A sum of squares for a compass model in a field on a star with three arms

Each site has a spin ½ with Pauli matrices X, Y, Z, and a string is a product of these. Enclose the lowest eigenvalue E₀ of
  (a) H = 3X₁X₂ + 3Y₁Y₃ + 3Z₁Z₄ − Y₁ − Y₂ − Y₃ − Y₄
  (b) H = −3Y₁Y₂ − 3X₁X₃ − 3Z₁Z₄ − Z₁ − 2Z₂ − 2Z₃ − 2Z₄
  (c) H = −2X₁X₂ − 2Z₁Z₃ − 2Y₁Y₄ − Z₁ − Z₂ − Z₃ − Z₄

Bounds are rounded outwards (lower ones down, upper ones up). Unless stated otherwise, percentages come from the rounded numbers as printed.

(a) Giving each term its own lowest eigenvalue, E₀ ≥ −13. The aim is to write the energy as a constant plus squares A†A, whose means cannot be negative. In A†A, two strings with real coefficients leave a cross term only if they commute, and a relative factor i reverses that. Take
  A₁ = 3 + 3X₁X₂ + 6Y₁Y₃ − 2Y₁ − 3iZ₁X₄
    A₁†A₁ = 67 + 18X₁X₂ + 36Y₁Y₃ − 12Y₁ − 18Y₁X₂X₄ − 24Y₃ + 36X₁Y₃X₄ − 12X₁X₄
  A₂ = 3 + 5X₁X₂ − 4iX₁Z₂ − iZ₁X₄
    A₂†A₂ = 51 + 30X₁X₂ − 40Y₂ − 10Y₁X₂X₄
  A₃ = 9Z₁ + 8Z₄ + 2iX₁ + 3iX₄ + 5iY₁X₂ − 6iX₁Y₃
    A₃†A₃ = 219 + 144Z₁Z₄ − 36Y₁ + 90X₁X₂ + 108Y₁Y₃ − 48Y₄ + 12X₁X₄ − 24Y₃ + 30Y₁X₂X₄ − 36X₁Y₃X₄
Let W = 5A₁†A₁ + 6A₂†A₂ + 5A₃†A₃, and compare it with the energy term by term:
operator | coefficient in W | in 240H
X₁X₂ | 5·18 + 6·30 + 5·90 = 720 | 720
Y₁Y₃ | 5·36 + 5·108 = 720 | 720
Z₁Z₄ | 5·144 = 720 | 720
Y₁ | 5·(−12) + 5·(−36) = −240 | −240
Y₂ | 6·(−40) = −240 | −240
Y₃ | 5·(−24) + 5·(−24) = −240 | −240
Y₄ | 5·(−48) = −240 | −240
Y₁X₂X₄ | 5·(−18) + 6·(−10) + 5·30 = 0 | 0
X₁Y₃X₄ | 5·36 + 5·(−36) = 0 | 0
X₁X₄ | 5·(−12) + 5·12 = 0 | 0
1 | 5·67 + 6·51 + 5·219 = 1736 | 0
So 240H = W − 1736. As ⟨W⟩ ≥ 0, E₀ ≥ −217/30 ≥ −7.2334.

For an upper bound, take these blocks side by side (unnormalized, with Z = 1 on ↑):
  3i|↑↓↑⟩ − 3|↑↓↓⟩ − 5i|↓↑↑⟩ + 5|↓↑↓⟩ + 4|↓↓↑⟩ + 4i|↓↓↓⟩ on sites 1, 2 and 3, with ⟨Y₁⟩ = ⟨Y₁Y₃⟩ = −12/25, ⟨Z₁⟩ = −16/25, ⟨Y₂⟩ = 4/5, ⟨Y₃⟩ = 1, ⟨X₁X₂⟩ = −3/5
  4|↑⟩ + i|↓⟩ on site 4, with ⟨Y₄⟩ = 8/17, ⟨Z₄⟩ = 15/17
A term's mean is the product of its parts' means in the blocks. This gives ⟨H⟩ = 3·(−3/5) + 3·(−12/25) + 3·(−16/25)·(15/17) + 12/25 − 4/5 − 1 − 8/17 = −2858/425 ≤ −6.7247.

Hence −7.2334 ≤ E₀ ≤ −6.7247, a gap of 7.6% of the trial energy's depth below the spectrum's mean (at 0). Numerically (uncertified) E₀ ≈ −7.1962, so the upper bound has 93% of the slack. Of the unrounded lower bound's slack in the ground state, in shares rounded to add up, the squares in turn hold 61%, 1%, 38%.

(b) Term by term, E₀ ≥ −16. Take
  A₁ = 1 − 2X₁X₃ − 2iX₁Y₃
    A₁†A₁ = 9 − 4X₁X₃ − 8Z₃
  A₂ = 2 − X₁X₃ − 2Z₁ − iY₁X₂
    A₂†A₂ = 10 − 4X₁X₃ − 8Z₁ − 2Z₁X₂X₃ + 4X₁X₂
  A₃ = 10 − 6Y₁Y₂ − 7Z₂ + 2iX₁Y₂ − iZ₁Y₂X₃
    A₃†A₃ = 190 − 120Y₁Y₂ − 140Z₂ − 24Z₁ − 12X₁X₃ − 28X₁X₂ + 14Z₁X₂X₃
  A₄ = 2 − 5X₁X₃ + 2iZ₁Y₂X₃ − 4iY₁X₃Z₄
    A₄†A₄ = 49 − 20X₁X₃ − 20Y₁Y₂ − 40Z₁Z₄
Let W = 20A₁†A₁ + 7A₂†A₂ + A₃†A₃ + 6A₄†A₄:
operator | in W | in 80H
Y₁Y₂ | −120 + 6·(−20) = −240 | −240
X₁X₃ | 20·(−4) + 7·(−4) − 12 + 6·(−20) = −240 | −240
Z₁Z₄ | 6·(−40) = −240 | −240
Z₁ | 7·(−8) − 24 = −80 | −80
Z₂ | −140 | −160
Z₃ | 20·(−8) = −160 | −160
Z₄ | 0 | −160
Z₁X₂X₃ | 7·(−2) + 14 = 0 | 0
X₁X₂ | 7·4 − 28 = 0 | 0
1 | 20·9 + 7·10 + 190 + 6·49 = 734 | 0
So 80H = W − 734 − 20Z₂ − 160Z₄. As ⟨W⟩ ≥ 0 and no string's mean exceeds 1 in size, E₀ ≥ (−734 − 20 − 160)/80 = −11.425.

For an upper bound, take these blocks side by side:
  4|↑↑↑⟩ + |↓↑↓⟩ − |↓↓↑⟩ on sites 1, 2 and 3, with ⟨Z₁⟩ = 7/9, ⟨Z₂⟩ = ⟨Z₃⟩ = 8/9, ⟨X₁X₃⟩ = ⟨Y₁Y₂⟩ = 4/9
  |↑⟩ on site 4, with ⟨Z₄⟩ = 1
This gives ⟨H⟩ = −3·(4/9) − 3·(4/9) − 3·(7/9) − 7/9 − 2·(8/9) − 2·(8/9) − 2 = −34/3 ≤ −11.3333.

Hence −11.425 ≤ E₀ ≤ −11.3333, a gap of 0.81% of the trial energy's depth below the spectrum's mean (at 0). Numerically E₀ ≈ −11.3485, so the lower bound has 83% of the slack. The squares hold 33%, 2%, 34%, 1%, and the leftover terms 30%.

(c) Term by term, E₀ ≥ −10. Take
  A₁ = 5 − 12Y₁Y₄ + 3iX₁Y₄ − 5iZ₁X₂Y₄ + 6iX₁Z₃Y₄
    A₁†A₁ = 239 − 120Y₁Y₄ − 72Z₁ − 120X₁X₂ − 144Z₁Z₃ + 36Z₃
  A₂ = 3 − 3Z₄ − iY₁X₄
    A₂†A₂ = 19 − 18Z₄ − 6Y₁Y₄
  A₃ = 3 − X₁X₂ − 3Z₂
    A₃² = 19 − 6X₁X₂ − 18Z₂
Let W = A₁†A₁ + 4A₂†A₂ + 4A₃²:
operator | in W | in 72H
X₁X₂ | −120 + 4·(−6) = −144 | −144
Z₁Z₃ | −144 | −144
Y₁Y₄ | −120 + 4·(−6) = −144 | −144
Z₁ | −72 | −72
Z₂ | 4·(−18) = −72 | −72
Z₃ | 36 | −72
Z₄ | 4·(−18) = −72 | −72
1 | 239 + 4·19 + 4·19 = 391 | 0
So 72H = W − 391 − 108Z₃. Thus E₀ ≥ (−391 − 108)/72 = −499/72 ≥ −6.9306.

For an upper bound, take these blocks side by side:
  4|↑↑↑⟩ − |↓↑↓⟩ + |↓↓↑⟩ on sites 1, 2 and 4, with ⟨Z₁⟩ = 7/9, ⟨Z₂⟩ = ⟨Z₄⟩ = 8/9, ⟨X₁X₂⟩ = ⟨Y₁Y₄⟩ = 4/9
  |↑⟩ on site 3, with ⟨Z₃⟩ = 1
This gives ⟨H⟩ = −2·(4/9) − 2·(7/9) − 2·(4/9) − 7/9 − 8/9 − 1 − 8/9 = −62/9 ≤ −6.8888.

Hence −6.9306 ≤ E₀ ≤ −6.8888, a gap of 0.61% of the trial energy's depth below the spectrum's mean (at 0). Numerically E₀ ≈ −6.8990, so the lower bound has 76% of the slack. The squares hold 29%, 36%, 35%, and the leftover terms 0%.